Ground state of 19 particles with the Riesz repulsion 1/r² in a 3D harmonic trap

19 identical classical particles move in 3 dimensions, each with the energy U = ρ²/2 at distance ρ from the centre. Each of the 171 pairs adds v = 1/r², with r the straight-line distance. Enclose the lowest energy E₀ over all configurations.

Bounds are rounded outwards (lower ones down, upper ones up). Gaps come from the printed bounds, and shares of the gap are rounded so that they add up.

The tangent in r² at r = 2.49 gives v ≥ 0.32257 − 0.026014r² (rounded outwards). As Σ_pairs r² ≤ 19 Σρ², each particle is left with U − 0.494266ρ² ≥ 0, and E₀ ≥ 55.1.

The best of 600 numerical descents (point group D4d), with its particles grouped by ρ, and with distances and energies from the unrounded positions:
particles | ρ | nearest r | ΣU | Σv within
1 | 0 | 1.901 | 0 | 0
18 | 1.9 to 1.96 | 1.56 to 1.61 | 33.178 | 28.293
Pairs between rows add 4.885. The total, verified and rounded up, gives E₀ ≤ 66.36.

Let K(x, x′) = Σ_m K_m(ρ, ρ′) P_m(cos γ), with Legendre polynomials of the angle γ at the centre. If each K_m is a positive semidefinite form in a few functions of ρ, then Σ_ij K, with i = j included, is a sum of squares. Subtracting it and sharing the one-body terms among the pairs gives E₀ ≥ 171 min [v − 2K(x, x′) + W(x) + W(x′)] with W = [U − K(x, x)]/18. With functions adapted to the trial configuration above, a semidefinite program picks K at sampled positions, and the minimum is then bounded rigorously on small cells, and far out by the growth of U. Its dual, the relaxed optimum, is a pair distribution that no configuration need have. The table gives its (uncertified) particle count and mean ρ in zones cut midway between the rows above. Gaps are relative to 19a|v′(a)| = 15.6, with a = 1.56 the median nearest distance.
functions for m = 0, 1, … | relaxed optimum | lower bound | gap | seconds
3 1 1 | 1.04 at 0.32, 17.96 at 1.74 | 59.14 | 46% | 4.9
4 2 2 1 1 | 0.44 at 0.05, 18.56 at 1.84 | 65.05 | 8.4% | 5.6
4 3 2 2 1 1 1 | 1.26 at 0.22, 17.74 at 1.91 | 65.88 | 3.1% | 6.8
5 4 3 3 2 2 1 1 1 | 1.03 at 0.04, 17.97 at 1.92 | 66.21 | 0.96% | 8.1
6 4 4 3 3 2 2 2 1 1 1 0 1 | 1.06 at 0.1, 17.94 at 1.92 | 66.22 | 0.90% | 9.2

A harmonic costs nothing on a thin shell where its own sum vanishes. On the trial's largest row, the unrounded angles give Σ_ij P_m(cos γ) = 0, 0.002, 0, 0.21, 0.08, 0.96, 62.69, 40.1, 10.2, 10.88, 0.98, 10.69 for m = 1 to 12. Of the best kernel's gap of 0.14 (with shares from unrounded values), 21% is the trial's Σ_ij K, led by m = 4 (9%), m = 6 (4%) and m = 9 (4%). Passing from sampled positions to whole cells loses 10%, and the rest is pairs above the minimum.

The number n of particles with ρ < 0.9375 is 1 in the trial and 1.06 in the best kernel's relaxed optimum. Once n is fixed, pairs with two, one or no particles there can have separate minima. For n = 1 a new kernel gives 18 × 0.38693 + 153 × 0.3874 ≥ 66.23. One more kernel is made for n = 0 and one for n = 2 to 19 together (27 s in all), and each n takes the best bound from any kernel, the earlier ones included:
n | E, at least
0 | 66.52
1 | 66.23
2 | 66.32
3 | 66.48
4 to 19 | 66.64
Bounds above 66.36 rule out all but n = 1 and 2 for a ground state. In all, 66.23 ≤ E₀ ≤ 66.36, a gap of 0.83% against the tangent's 72%.